Temple's bound for Be₂LiH₃¹³⁺ as a piece of the face-centred cubic lattice

Nuclei 1–6, of charges 1, 1, 4, 4, 1, 3, are fixed at (0,1,1), (0,2,0), (1,0,1), (1,1,2), (2,0,0) and (2,2,2), in units of 0.8/√2. An electron in ℝ³, at distances r₁, …, r₆ from them, has H = −½Δ − 1/r₁ − 1/r₂ − 4/r₃ − 4/r₄ − 1/r₅ − 3/r₆ in atomic units. We enclose its ground energy E from a trial function's mean ⟨H⟩ and variance σ².

Bounds are rounded outwards (lower ones down, upper ones up), and gaps come from the printed numbers. Each basis's ⟨H⟩ and Eckart's numerator are rounded up, and ρ and Eckart's denominator down.

The point group is C₁, and no two sites are equivalent. The distances, which the sums use unrounded, are
site | to 1 | to 2 | to 3 | to 4 | to 5 | to 6 | others' charge/distance, summed | ⟨H⟩ in its 1s orbital
1 | 0 | 0.8 | 0.8 | 0.8 | 1.39 | 1.39 | 14.1 | −10.1
2 | 0.8 | 0 | 1.39 | 1.39 | 1.6 | 1.6 | 9.52 | −8.44
3 | 0.8 | 1.39 | 0 | 0.8 | 0.8 | 1.39 | 10.4 | −18.3
4 | 0.8 | 1.39 | 0.8 | 0 | 1.39 | 0.8 | 11.4 | −19.4
5 | 1.39 | 1.6 | 0.8 | 1.39 | 0 | 1.6 | 11.1 | −8.99
6 | 1.39 | 1.6 | 1.39 | 0.8 | 1.6 | 0 | 9.86 | −14.2

If ρ is at most the next level, then ⟨(H−E)(H−ρ)⟩ ≥ 0, so E ≥ ⟨H⟩ − σ²/(ρ − ⟨H⟩) once ⟨H⟩ < ρ. Birman–Schwinger with N Sturmian shells on each of the 6 sites and a bounded tail certifies these floors under the first three levels:
N | lowest | second | third | time
2 | −27.4 | −26.7 | −22.4 | 40 ms
4 | −21.4 | −19.2 | −15.2 | 0.1 s
6 | −20.6 | −17.8 | −14.1 | 0.4 s
8 | −20.40 | −17.46 | −13.82 | 2.6 s
So take ρ = −17.5.

As a first trial function u, add up
e^(−1.5r₃²) + 6e^(−12r₃²);
2e^(−1.5r₄²) + 10e^(−12r₄²);
e^(−12r₆²).
With T = −½Δ and V = T − H, normalized u has ⟨T⟩ = 6.85, ⟨V⟩ = 26.09, ‖Tu‖² = 162.5, 2⟨Tu,Vu⟩ = 567.8 and ⟨V²⟩ = 868.2. So ⟨H⟩ is in [−19.25, −19.24] and σ² = ‖Hu‖² − ⟨H⟩² ≈ 162.5 − 567.8 + 868.2 − 370.2, from unrounded integrals, is at most 92.7, which gives E ≥ −19.25 − 92.7/1.74 ≥ −72.6.

Now give each site Gaussians with exponents 0.3×2.5ʲ, j = 0–31 for s, 1–10 for p, 1–6 for d and 2–4 for f; the interval integrals take 32 s. Temple uses the Ritz vector, and Lehmann's bound is Temple's maximized over the basis, which grows in j or in angular momentum, whichever gives the smaller σ². The split is the percentage of σ² within 0.03 of a site, from 0.03 to 0.3, and beyond 0.3 (uncertified).
basis | size | ⟨H⟩ | σ² ≤ | split | Temple | Lehmann | its gap/(−E)
s, j≤3 | 24 | −19.15 | 65.5 | 34/54/12 | −58.9 | −55.0 | 177%
s, j≤6 | 42 | −20.00 | 53.0 | 80/16/4 | −41.2 | −36.9 | 83%
s, j≤10 | 66 | −20.04 | 13.4 | 77/8/15 | −25.4 | −24.9 | 24%
s, j≤15 | 96 | −20.04 | 4.13 | 26/23/51 | −21.7 | −21.6 | 7.7%
sp, j≤15 | 276 | −20.238 | 1.27 | 81/5/14 | −20.71 | −20.69 | 2.2%
sp, j≤20 | 306 | −20.238 | 0.349 | 31/17/52 | −20.37 | −20.36 | 0.60%
spd, j≤20 | 486 | −20.2446 | 0.131 | 81/6/13 | −20.293 | −20.290 | 0.22%
spd, j≤25 | 516 | −20.2446 | 0.0369 | 31/22/47 | −20.259 | −20.257 | 0.061%
spdf, j≤25 | 642 | −20.24493 | 0.0138 | 79/8/13 | −20.2500 | −20.2496 | 0.023%
spdf, j≤31 | 678 | −20.24493 | 0.00379 | 24/30/46 | −20.2464 | −20.2460 | 0.0053%
In the last row Temple's bound is 0.00379/2.74 ≈ 0.0014 under ⟨H⟩, and beats the Sturmian floor −20.40.

Raising the top exponent from 73 to 2861 divides σ² by 4.0 and lifts Temple's bound by 16, while the unrounded ⟨H⟩ moves by 0.03. A missing cusp costs variance in proportion to (charge × ψ)² at the site. The best ψ has |ψ| = 0.30 at {1}, |ψ| = 0.019 at {2}, |ψ| = 2.4 at {3}, |ψ| = 3.6 at {4}, |ψ| = 0.080 at {5} and |ψ| = 0.44 at {6}, which, counting every site, predicts shares of <1%, <1%, 31%, 69%, <1% and <1% (rounded to total 100%); within 0.03 of the sites, the row sp, j≤15 has <1%, <1%, 30%, 69%, <1% and 1%.

Leaving out some of the 678 functions moves the two unrounded bounds as follows:
left out | ⟨H⟩ rises by | Lehmann falls by
j>10 | 0.00013 | 3.2
exponents up to 0.75 | 8.6×10⁻⁶ | 7.8×10⁻⁵
p | 0.020 | 0.24
d | 0.0037 | 0.049
f | 0.00027 | 0.0065
those on {1} | 0.00083 | 0.024
those on {2} | 6.7×10⁻⁶ | 0.00015
those on {3} | 0.25 | 0.19
those on {4} | 0.65 | 0.85
those on {5} | 7.9×10⁻⁵ | 0.0020
those on {6} | 0.010 | 0.054

The second level's floor from N = 2, −26.7, is under E itself and can't serve as ρ. With ρ = −19.2 from N = 4, Temple's last gap would be 0.0036 in place of 0.0014. Lehmann's method with two levels under ρ = −13.9 gives E ≥ −20.2454. Its floor for the second level, with the second Ritz value, puts that level in [−17.20519, −17.20453], which is [3.0397, 3.0409] above E. By Eckart's inequality, at most (⟨H⟩ − E)/(ρ − E) ≤ 0.00047/2.74 ≤ 0.00018 of the last Ritz vector's squared norm lies outside the true state. Altogether −20.2454 ≤ E ≤ −20.24493.